A particle in an octomino

A · · · ·
B C D · ·
E · F G H

A to H are unit squares. Bound the lowest eigenvalue λ of the continuum −∇² in the lettered region, with ψ = 0 on its walls. Where is the coarse lower bound's slack?

Bounds are rounded outwards (lower ones down, upper ones up). Gaps come from the printed bounds.

Enlarging the region lowers λ, so the enclosing 5×3 box gives λ ≥ π²(1/25 + 1/9) ≥ 1.491. Rounding it into a disc of the same area 8 also lowers it (Faber–Krahn), so λ ≥ 2.4048²π/8 ≥ 2.271. Along a wall-to-wall chord of length ℓ, the kinetic energy is at least π²/ℓ² per unit probability. Summed over the axis-parallel chords through a point, 1/ℓ² is 1/9 + 1/9 = 2/9 in B; 1/9 + 1/4 = 13/36 in D and F; 1/9 + 1 = 10/9 in A, C, E, G and H. So λ ≥ 2π²/9 ≥ 2.193.

The inscribed 1×3 rectangle ABE gives λ ≤ 10π²/9 ≤ 10.97. A better trial state mixes the normalized ground states of four rectangles, each extended by zero: u₁ on ABE (1×3, level 10.97), u₂ on BCD (3×1, level 10.97), u₃ on FGH (3×1, level 10.97) and u₄ on DF (1×2, level 12.34). Where they overlap, (∫uᵢuⱼ, ∫∇uᵢ·∇uⱼ) is (0.256, 0.563) for u₁u₂; (0.214, 0.767) for u₂u₄ and u₃u₄. These are rounded to the safe side, and ψ = 9u₁ + 10u₂ + 2u₃ + 4u₄ has ∫ψ² ≥ 267.624 and ∫|∇ψ|² ≤ 2401.862, so λ ≤ 8.975.

Hersch's method gives each shared edge its own number p, and adds p∫ψ² over that edge to the energy on one side and −p∫ψ² on the other, which changes nothing in total. Each square then separates into intervals with these Robin coefficients at their ends (∞ at walls), and λ is at least the lowest square's level. The table gives each interval's two coefficients and its ground state, with rounded constants and coordinates measured within the square, and adds up the exact levels, each rounded down.

square | x ends: ground state | y ends: ground state | level ≥
A | (∞, ∞): sin(πx) | (−1.8, ∞): sinh(1.68(1−y)) | 9.86 − 2.82 = 7.04
B | (∞, 1.2): sin(2.09x) | (1.8, 1.8): cos(1.65y − 0.83) | 4.37 + 2.73 = 7.10
C | (−1.2, −1.1): cosh(1.68(1−x) − 0.78) | (∞, ∞): sin(πy) | −2.83 + 9.86 = 7.03
D | (1.1, ∞): sin(2.06(1−x)) | (0.2, ∞): sin(1.69(1−y)) | 4.24 + 2.85 = 7.09
E | (∞, ∞): sin(πx) | (∞, −1.8): sinh(1.68y) | 9.86 − 2.82 = 7.04
F | (∞, 1.7): sin(2.22x) | (∞, −0.2): sin(1.43y) | 4.94 + 2.05 = 6.99
G | (−1.7, 1.8): sinh(1.70(1−x) + 1.8) | (∞, ∞): sin(πy) | −2.88 + 9.86 = 6.98
H | (−1.8, ∞): sinh(1.68(1−x)) | (∞, ∞): sin(πy) | −2.82 + 9.86 = 7.04

Hence λ ≥ 6.98, set by G. Subdividing tightens this. Each row below uses the optimal p on its grid for the lower bound, and Rayleigh–Ritz with piecewise biquadratic functions for the upper one. Graded parts grow as 1:3:5:… from both ends.

parts per side | numbers p | functions | lower | upper | gap/upper | time
1 | 7 | 15 | 7.06 | 8.22 | 14% | 7 ms
2 equal | 46 | 93 | 7.36 | 8.08 | 8.9% | 10 ms
4 equal | 220 | 441 | 7.65 | 8.00 | 4.4% | 30 ms
8 equal | 952 | 1905 | 7.81 | 7.98 | 2.1% | 0.1 s
8 graded | 952 | 1905 | 7.886 | 7.959 | 0.92% | 0.1 s
16 graded | 3952 | 7905 | 7.935 | 7.957 | 0.28% | 0.4 s

The certificate's 6.98 closes 83% of the gap between Faber–Krahn's 2.271 and the upper bound 7.957.

With undivided squares, the best p makes all 8 levels equal, and their Lagrange multipliers act as probabilities. On the best trial state the 8 inequalities have a total slack of 7.957 − 7.06 ≈ 0.90. The shares, uncertified, are:

square | multiplier | trial probability | slack
B | 24.1% | 51.3% | 49.5%
C | 20.1% | 20.6% | 14.8%
D | 22.8% | 8.7% | 17.0%
A, E (each) | 3.4% | 6.7% | 4.3%
F | 20.0% | 4.9% | 9.3%
G | 6.0% | 1.1% | 0.8%
H | 0.2% | <0.1% | <0.1%